A particle in a wavy disc with the harmonics 1 and 4

A hard wall follows (1.5ρ cos t, ρ sin t), with ρ = 1 + 0.3 cos t − 0.05 cos 4t. Bound the lowest eigenvalue λ of the continuum −∇² inside.

Bounds, including those on the sums u and v, are rounded outwards (lower ones down, upper ones up). Percentages come from the printed bounds.

The area is 1.569375π, so Faber–Krahn gives λ ≥ 3.685. In polar coordinates, these two sums solve −∇²ψ = k²ψ exactly, for k = 1.96 and 2.02:

u = J₀(1.96r) + 0.63 J₁(1.96r) cos θ + 0.82 J₂(1.96r) cos 2θ + 0.25 J₃(1.96r) cos 3θ − 0.42 J₄(1.96r) cos 4θ
v = J₀(2.02r) + 0.8 J₁(2.02r) cos θ + 0.79 J₂(2.02r) cos 2θ + 0.37 J₃(2.02r) cos 3θ − 0.38 J₄(2.02r) cos 4θ

Along the part of the wall that symmetry doesn't repeat, with each term rounded to four decimals and left out if that gives zero:

t | r, θ | u on the wall | v on the wall
0° | 1.875, 0.0° | −0.3978 + 0.0404 + 0.3548 + 0.1017 − 0.0972 = 0.0019 | −0.4024 + 0.0143 + 0.3253 + 0.1543 − 0.0945 = −0.0030
15° | 1.862, 10.1° | −0.3959 + 0.0466 + 0.3363 + 0.0871 − 0.0726 = 0.0015 | −0.4017 + 0.0228 + 0.3092 + 0.1324 − 0.0707 = −0.0080
30° | 1.788, 21.1° | −0.3808 + 0.0795 + 0.2786 + 0.0437 − 0.0087 = 0.0123 | −0.3929 + 0.0674 + 0.2596 + 0.0669 − 0.0085 = −0.0075
45° | 1.609, 33.7° | −0.3076 + 0.1467 + 0.1530 − 0.0161 + 0.0453 = 0.0213 | −0.3327 + 0.1605 + 0.1462 − 0.0249 + 0.0447 = −0.0062
60° | 1.346, 49.1° | −0.1147 + 0.1897 − 0.0543 − 0.0510 + 0.0355 = 0.0052 | −0.1509 + 0.2282 − 0.0532 − 0.0802 + 0.0354 = −0.0207
75° | 1.096, 68.1° | 0.1396 + 0.1322 − 0.2276 − 0.0349 − 0.0008 = 0.0085 | 0.1028 + 0.1653 − 0.2268 − 0.0555 − 0.0008 = −0.0150
90° | 0.950, 90.0° | 0.3039 − 0.2632 − 0.0110 = 0.0297 | 0.2708 − 0.2641 − 0.0111 = −0.0044
105° | 0.934, 111.9° | 0.3220 − 0.1367 − 0.1856 + 0.0235 − 0.0004 = 0.0228 | 0.2894 − 0.1735 − 0.1864 + 0.0376 − 0.0004 = −0.0333
120° | 1.002, 130.9° | 0.2442 − 0.2387 − 0.0404 + 0.0260 + 0.0128 = 0.0039 | 0.2095 − 0.3011 − 0.0404 + 0.0414 + 0.0130 = −0.0776
135° | 1.068, 146.3° | 0.1703 − 0.2982 + 0.1177 + 0.0069 + 0.0118 = 0.0085 | 0.1341 − 0.3739 + 0.1175 + 0.0110 + 0.0119 = −0.0994
150° | 1.065, 158.9° | 0.1737 − 0.3349 + 0.2263 − 0.0162 − 0.0017 = 0.0472 | 0.1375 − 0.4199 + 0.2259 − 0.0257 − 0.0017 = −0.0839
165° | 1.009, 169.9° | 0.2373 − 0.3585 + 0.2674 − 0.0270 − 0.0104 = 0.1088 | 0.2025 − 0.4521 + 0.2676 − 0.0431 − 0.0105 = −0.0356
180° | 0.975, 180.0° | 0.2754 − 0.3659 + 0.2726 − 0.0288 − 0.0121 = 0.1412 | 0.2415 − 0.4628 + 0.2733 − 0.0459 − 0.0122 = −0.0061

A fine grid with a bound on the second derivative proves u ≥ 0.0011 and v ≤ −0.0028 on the whole wall. As v(0) = 1, a nodal domain of v lies inside, so λ ≤ 2.02² = 4.0804. If u were negative somewhere inside, that nodal domain would have the level 1.96², and so by Faber–Krahn an area of at least 1.505π. For r ≤ 0.3, |Jₘ(x)| ≤ (x/2)ᵐ/m! gives u ≥ J₀(0.588) − 0.222 > 0. The remaining area 1.479375π is too small. So u is positive, and by Barta λ ≥ 1.96² = 3.8416. Linear programs for the coefficients, which must leave a margin for the gaps in the grid, give:

highest order | lower | upper | gap/upper | time
0 | 1.64 | none found | – | 0.1 s
1 | 2.53 | 6.41 | 61% | 0.2 s
2 | 3.77 | 4.34 | 13% | 0.5 s
4 | 3.85 | 4.06 | 5.2% | 0.6 s
7 | 3.936 | 3.973 | 0.93% | 0.8 s
11 | 3.945 | 3.965 | 0.50% | 1.3 s
17 | 3.947 | 3.963 | 0.40% | 1.9 s

The best lower bound, 3.947, beats Faber–Krahn by 7.1%.